Handy–Bessis bounds for the potential 2/r⁶ + 8/r⁵ − 1/r + r² (two dimensions, ℓ = 0)

A particle in two dimensions has H = ½p² + V(r), with V = 2/r⁶ + 8/r⁵ − 1/r + r² and ħ = m = 1. Its angular momentum is ℓ = 0. Bound the lowest level of this sector, E₀.

Bounds, including derived ones, are rounded outwards (lower ones down, upper ones up). Widths come from the printed numbers.

The reduced radial function u obeys −0.5u″ + Uu = Eu, with U = 2r⁻⁶ + 8r⁻⁵ − 0.125r⁻² − r⁻¹ + r², and vanishes at the origin faster than any power. The lowest state has no node, so μₜ = ∫rᵗu dr are the moments of a positive measure. For a test function h, (H − E)h = R with
  R = −0.5h″ + (r² − r⁻¹ − 0.125r⁻² + 8r⁻⁵ + 2r⁻⁶ − E)h.
At E = E₀, ∫Ru dr = 0. Taking h = rᵗ for any integer t gives
  μₜ₊₂ − Eμₜ − μₜ₋₁ − 0.125(2t − 1)²μₜ₋₂ + 8μₜ₋₅ + 2μₜ₋₆ = 0
With μ₀ = 1, in terms of E, μ₁, μ₋₁, μ₂, μ₋₂, μ₃, μ₋₃ and μ₋₄,
  μ₋₆ = (−32 + 8E − 32Eμ₁ + 4μ₋₁ − 8μ₂ + μ₋₂ + 32μ₃ + 256μ₋₄)/16
  μ₋₇ = (128 − 32E − 8μ₁ + 128Eμ₁ − 16μ₋₁ + 8Eμ₋₁ + 32μ₂ + 4μ₋₂ − 128μ₃ + 9μ₋₃ − 1024μ₋₄)/16
  μ₋₅ = (8 + 8Eμ₁ + μ₋₁ − 8μ₃ − 64μ₋₄)/16
  μ₋₈ = (−520 + 128E + 32μ₁ − 512Eμ₁ + 64μ₋₁ − 32Eμ₋₁ − 128μ₂ − 16μ₋₂ + 8Eμ₋₂ + 512μ₃ − 28μ₋₃ + 4121μ₋₄)/16

Their Hankel matrix must be positive, also when weighted by r. Where that fails, some h has R > 0, which the integral above forbids at E₀. At E = 4,
  h = r³ − 7r² + 17r − 16 + 5.3r⁻¹
  h″ = 6r − 14 + 10.6r⁻³
  R = r⁵ − 7r⁴ + 13r³ + 11r² − 58.825r + 54.875 − 7.325r⁻¹ + 4.7r⁻² − 59.9625r⁻³ + 122r⁻⁴ − 94r⁻⁵ + 10.4r⁻⁶ + 10.6r⁻⁷
R is positive for r > 0, with minimum 0.050 at r ≈ 1.66. As h > 0 too, the local energy E + R/h exceeds E, and E₀ > 4 (Barta).
At E = 5.4,
  h = r⁴ − 12r³ + 56r² − 127r + 145.2 − 81.3r⁻¹ + 18r⁻²
  h″ = 12r² − 72r + 112 − 162.6r⁻³ + 108r⁻⁴
  R = r⁶ − 12r⁵ + 50.6r⁴ − 63.2r³ − 151.325r² + 586r − 702.08 + 317.695r⁻¹ − 128.05r⁻² + 497.4625r⁻³ − 960.25r⁻⁴ + 907.6r⁻⁵ − 360r⁻⁶ − 18.6r⁻⁷ + 36r⁻⁸
R is positive for r > 0, with minimum 0.020 at r ≈ 1.24. Here h changes sign at r ≈ 0.938 and 2.87. Kept only where h < 0, so that hR < 0, the test function is a trial state of energy below E, so E₀ < 5.4.
The table has the best bounds found as more moments are used, each with an exactly checked h. Diagonalization guides the search for E. The interval's width is relative to the first excitation energy in this sector, E₁ − E₀ ≈ 3.48.

moments | matrix size | E₀ | width | seconds
r⁻⁵ to r³ | 5 | ≥ 2.7 | — | 0.02
r⁻⁶ to r⁴ | 6 | ≥ 2.7 | — | 0.04
r⁻⁷ to r⁵ | 7 | ≥ 4.1 | — | 0.04
r⁻⁸ to r⁶ | 8 | [4.1, 5.20] | 0.32 | 0.05
r⁻⁹ to r⁷ | 9 | [4.61, 5.17] | 0.16 | 0.05
r⁻¹¹ to r⁹ | 11 | [4.712, 4.769] | 0.016 | 0.08
r⁻¹³ to r¹¹ | 13 | [4.7427, 4.7473] | 0.0013 | 0.1
r⁻¹⁵ to r¹³ | 15 | [4.74601, 4.74658] | 1.6×10⁻⁴ | 0.2
r⁻¹⁷ to r¹⁵ | 17 | [4.746253, 4.746299] | 1.3×10⁻⁵ | 0.3
r⁻²¹ to r¹⁹ | 21 | [4.74626162, 4.74626201] | 1.1×10⁻⁷ | 0.5

With moments from r⁻¹¹ to r⁹: without the matrix weighted by r, only E₀ ≥ 3.8 is found.

Let E* be the lowest level for ℓ = 1. With test functions h,
  R = −0.5h″ + (r² − r⁻¹ + 0.375r⁻² + 8r⁻⁵ + 2r⁻⁶ − E)h
  μₜ₊₂ − Eμₜ − μₜ₋₁ − 0.125(2t + 1)(2t − 3)μₜ₋₂ + 8μₜ₋₅ + 2μₜ₋₆ = 0
  μ₋₆ = (−32 + 8E − 32Eμ₁ + 20μ₋₁ − 8μ₂ − 3μ₋₂ + 32μ₃ + 256μ₋₄)/16
  μ₋₇ = (128 − 32E − 8μ₁ + 128Eμ₁ − 80μ₋₁ + 8Eμ₋₁ + 32μ₂ + 20μ₋₂ − 128μ₃ + 5μ₋₃ − 1024μ₋₄)/16
  μ₋₅ = (8 + 8Eμ₁ − 3μ₋₁ − 8μ₃ − 64μ₋₄)/16
At E = 4,
  h = r³ − 8r² + 21r − 19.4 + 6r⁻¹
  h″ = 6r − 16 + 12r⁻³
  R = r⁵ − 8r⁴ + 17r³ + 11.6r² − 72.625r + 61.6 + 3.275r⁻¹ − 5.275r⁻² − 65.75r⁻³ + 152r⁻⁴ − 113.2r⁻⁵ + 9.2r⁻⁶ + 12r⁻⁷
R is positive for r > 0, with minimum 0.11 at r ≈ 1.61. Also h > 0, so E* > 4.
At E = 5.6,
  h = r⁴ − 12r³ + 56r² − 126.8r + 143.93 − 79.2r⁻¹ + 17r⁻²
  h″ = 12r² − 72r + 112 − 158.4r⁻³ + 102r⁻⁴
  R = r⁶ − 12r⁵ + 50.4r⁴ − 60.6r³ − 163.295r² + 606.38r − 697.208 + 260.04r⁻¹ − 56.02625r⁻² + 456.5r⁻³ − 947.025r⁻⁴ + 897.84r⁻⁵ − 345.74r⁻⁶ − 22.4r⁻⁷ + 34r⁻⁸
R is positive for r > 0, with minimum 0.061 at r ≈ 1.28. Here h changes sign at r ≈ 0.953 and 2.97, so E* < 5.6.
Moments from r⁻²¹ to r¹⁹ put E* in [4.92320975, 4.92321016], and E* − E₀ in [0.17694774, 0.17694854].